Casimir bounds for Cr₆Mn as a three-bladed propeller of triangles

Site 1 is Mn²⁺ (s = 5/2); sites 2…7 are Cr³⁺ (s = 3/2). H = Σ J Sᵢ·Sⱼ over 9 bonds (model values, cm⁻¹):
J = 12 on 1–2, 1–3, 1–4, 1–5, 1–6, 1–7
J = 10 on 2–3, 4–5, 6–7
Bound E₀, the lowest of its 24,576 energies, by splitting H into solvable pieces.

Bounds are rounded outwards (lower ones down, upper ones up). Gaps, the slack and its shares come from the printed numbers.

If H is a sum of pieces, E₀ is at least the sum of their lowest eigenvalues. S(A) sums the spins on the sites A, so S(A)² = Σ s(s+1) + 2Σ Sᵢ·Sⱼ. Two such spins of sizes a and b, coupled to c (written a ⊗ b → c), have S(A)·S(B) = [c(c+1) − a(a+1) − b(b+1)]/2. Images are under the 48 symmetries generated by (6 7), (4 5), (4 6)(5 7), (2 3) and (2 4)(3 5).

Minimizing each bond, E₀ ≥ −6×12×(3/2)×(5/2 + 1) − 3×10×(3/2)×(3/2 + 1) = −490.5. That would need S₁·S(2…7) = −6×5.25 = −31.5, below its minimum −25.

A star is a site with some of its neighbours. A linear program shares the couplings among stars:
  7 S₁·S(2…7) ≥ −7×(5/2)×(9 + 1) = −175
  5 S₂·S(1,3) ≥ −5×(3/2)×(4 + 1) = −37.5; likewise S₃·S(1,2), S₄·S(1,5), S₅·S(1,4), S₆·S(1,7) and S₇·S(1,6)
Pairs in several pieces get their full J: 7 + 5 = 12 on 1–2; 2×5 = 10 on 2–3 (and pairs equivalent by symmetry). So E₀ ≥ −175 − 6×37.5 = −400. No weights do better: ⟨Sᵢ·Sⱼ⟩ = −25/6 on 1–2, 1–3, 1–4, 1–5, 1–6, 1–7; −10/3 on 2–3, 4–5, 6–7 obeys all such inequalities at this energy. But it makes S(1,2,3)² = 16.25 + 2×(−2×25/6 − 10/3) = −85/12, below its minimum 0.75.

Adding triangles:
  2 S₁·S(2…7) ≥ −2×(5/2)×(9 + 1) = −50
  5 S(1,2,3)² ≥ 5×(1/2)×(3/2) = 3.75; likewise S(1,4,5)² and S(1,6,7)²
Pairs in several pieces get their full J: 10 + 2 = 12 on 1–2 (and pairs equivalent by symmetry). Subtract the squares' s(s+1) terms, 15×8.75 + 30×3.75 = 243.75. So E₀ ≥ −50 + 3×3.75 − 243.75 = −282.5.

S(A)², S(B)² and S(A)·S(B) commute, so mixed pieces are solvable too, bonded or not:
  12 S₁·S(2…7) + 2 S(2…7)² is least at 5/2 ⊗ 7 → 9/2: 12×(−20) + 2×56 = −128
  −4 S(2,3)·S(4,5) + 1.5 S(2,3)² + 1.5 S(4,5)² is least at 3 ⊗ 3 → 6: −4×9 + 1.5×12 + 1.5×12 = 0 [3 images]
Pairs in several pieces get their full J: 4 + 2×3 = 10 on 2–3; 4 − 4 = 0 on 2–4 (and pairs equivalent by symmetry). Subtract the squares' s(s+1) terms, 30×3.75 = 112.5. So E₀ ≥ −128 − 112.5 = −240.5.

Any state's mean energy bounds E₀ from above. A collinear state with 2…7 down frustrates 2–3, 4–5, 6–7 and gives −6×45 + 3×22.5 = −202.5. In a coupled state Sᵢ acts as gᵢS(A) (projection theorem), with g = 1 at first. Joining A to B adds the energy K times the product S(A)·S(B), where K = Σ J gᵢgⱼ over the bonds between them:
  Align S(2…7) to 9: g = 1/6, inner bonds 3×10×2.25 = 67.5.
  S₁ with S(2…7), 5/2 ⊗ 9 → 13/2: product (48.75 − 8.75 − 90)/2 = −25, K = 6×12×(1/6) = 12, energy −300.
So E₀ ≤ 67.5 − 300 = −232.5, with S = 13/2.

method | certified E₀ | relative gap to −232.50
9 bonds | ≥ −490.50 | 111%
+ 63 stars | ≥ −400.00 | 72%
+ 3 triangles | ≥ −282.50 | 22%
4 pieces as above | ≥ −240.50 | 3.4%
SDP, ⟨O†O⟩ ≥ 0 for O linear in the spins (3 moments, <0.1 s) | ≥ −301.51 | 30%
SDP, O quadratic (20 moments, <0.1 s) | ≥ −238.43 | 2.6%
collinear | ≤ −202.50 | 13%
coupled | ≤ −232.50 | 0
diagonalization (blocks ≤ 525, 0.3 s) | −232.5001 to −232.4999 | <0.001%

Uncertified ⟨Sᵢ·Sⱼ⟩, averaged over images, in one of the degenerate ground states (coupled state in brackets): −2.92 (−4.17) on 1–2, −0.75 (2.25) on 2–3. The last split's slack, −232.5 + 240.5 = 8, divides among its pieces by how far their means in that state (from unrounded correlations) exceed their minima:
piece | mean | minimum | share with images
−4 S(2,3)·S(4,5) + 1.5 S(2,3)² + 1.5 S(4,5)² | 2.0 | 0 | 75%
12 S₁·S(2…7) + 2 S(2…7)² | −126.0 | −128 | 25%